A strict-correlation bound on the ground state of four electrons hopping on 8 sites of a body-centred cubic lattice

A finite lattice model has four spin-polarized electrons, at most one per site. With coordinates in units of 1/√3, the sites are A (2,0,0), B (0,2,0), C (2,2,0), D (1,1,1), E (3,1,1), F (2,0,2), G (4,0,2), H (2,2,2). The Coulomb pair energy 60/r is rounded to w = 60, 52, 37, 31, 30, 21 at squared distances r² = 1, 4/3, 8/3, 11/3, 4, 8. An attraction −w to each of B, D and G (−90 on the site itself) gives the rounded site energies v = A −134, B −171, C −142, D −181, E −143, F −142, G −142, H −134. With n_i counting the particles on site i, the Hamiltonian is Ĥ = T + Σ v_i n_i + W, where W is the total repulsion and T hops with amplitude −t = −5 along the bonds AD, AE, BD, CD, CE, DF, DH, EF, EG, EH. E₀ is its lowest eigenvalue.

Bounds are rounded outwards (lower ones down, upper ones up). Gaps come from the printed numbers.

The pair energies are
   B  C  D  E  F  G  H
A 37 52 60 60 52 37 37
B    52 60 31 30 21 37
C       60 60 37 30 52
D          52 60 31 60
E             60 60 60
F                52 52
G                   37

Upper bounds. Without hopping, a best configuration (list of occupied sites) is ABDG, with repulsion 37 + 60 + 37 + 60 + 21 + 31 = 246 and site energy −628, so E₀ ≤ −382. A trial vector from diagonalizing 70 states gives E₀ ≤ −393.259, with ⟨n⟩ = A 0.12, B 1.00, C 0.12, D 0.98, E 0.55, F 0.12, G 1.00, H 0.12 (rounding makes them total 4.01). Gaps are relative to the 11.259 that hopping gains.

Lower bounds. For any potential u, Ĥ = (T + Σ (v_i + u_i) n_i) + (W − Σ u_i n_i). The first part describes free fermions, and is at least the sum of its lowest filled levels, which are rounded down here. The second is classical, and is at least its minimum over the 70 configurations.
1. Take u = 0. The filled levels sum to −185.039 − 169.371 − 151.751 − 142.000 = −648.161. The classical minimum is 206, at ABGH. So E₀ ≥ −442.161 (gap 434%).
2. Take u = −v, which leaves bare hopping. The filled levels sum to −15.000 − 5.000 + 0.000 + 0.000 = −20.000. The classical minimum is 246 − 628 = −382, at ABDG (tied with BCDG, BDEG, BDFG and BDGH). So E₀ ≥ −402.000 (gap 78%).
3. Take the mean field of the trial occupations, Σ_{j≠i} w_ij ⟨n_j⟩, rounded and shifted: u = (80, 13, 88, 45, 68, 88, 0, 80). The filled levels sum to −159.128 − 142.379 − 136.100 − 78.428 = −516.035. The classical minimum is 282 − 336 = −54, at ACFH. So E₀ ≥ −570.035 (gap 1570%).
4. Maximize over u, which is Kohn–Sham theory with the strictly correlated functional, and round: u = (30, 22, 38, 70, 39, 38, 0, 30). The filled levels sum to −149.688 − 142.697 − 119.990 − 106.682 = −519.057. The classical minimum is 246 − 122 = 124, at ABDG (tied with ABGH, BCDG, BCFG, BDEF, BDEG, BDFG, BDGH and CDFG). So E₀ ≥ −395.057 (gap 16%).

Before u is rounded, mixtures of the free ground states and of the classical minima share one density, A 0.12, B 1.00, C 0.12, D 0.86, E 0.67, F 0.12, G 1.00, H 0.12 (uncertified; rounding makes them total 4.01). The determinant of the filled levels is itself a trial state, with energy at most −390.7. The gap of 1.798 has two sources: the trial vector lies 1.083 above step 4's sum of levels and 0.715 above its classical minimum. Eight of the vector's likeliest configurations are
configuration | repulsion W | Σu | W − Σu above its minimum | probability
BDEG | 60 + 31 + 21 + 52 + 31 + 60 = 255 | 131 | 0 | 0.527
BDFG | 60 + 30 + 21 + 60 + 31 + 52 = 254 | 130 | 0 | 0.116
ABDG | 37 + 60 + 37 + 60 + 21 + 31 = 246 | 122 | 0 | 0.111
BDGH | 60 + 21 + 37 + 31 + 60 + 37 = 246 | 122 | 0 | 0.111
BCDG | 52 + 60 + 21 + 60 + 30 + 31 = 254 | 130 | 0 | 0.109
BCEG | 52 + 31 + 21 + 60 + 30 + 60 = 254 | 99 | 31 | 0.0056
ABEG | 37 + 60 + 37 + 31 + 21 + 60 = 246 | 91 | 31 | 0.0055
BEGH | 31 + 21 + 37 + 60 + 60 + 37 = 246 | 91 | 31 | 0.0055

Changing the hopping, with u optimized anew and each gap relative to that hopping's gain:
t | E₀ ≥, with u = 0 | E₀ ≥, best u | E₀ ≤ | gap
1 | −432.6 | −384.240 | −384.060 | 8.7%
3 | −437.1 | −389.47 | −388.49 | 15%
5 | −442.2 | −395.057 | −393.259 | 16%
10 | −456.7 | −409.49 | −406.11 | 14%
30 | −527.0 | −481.46 | −471.22 | 11%
100 | −802.5 | −755.84 | −743.67 | 3.4%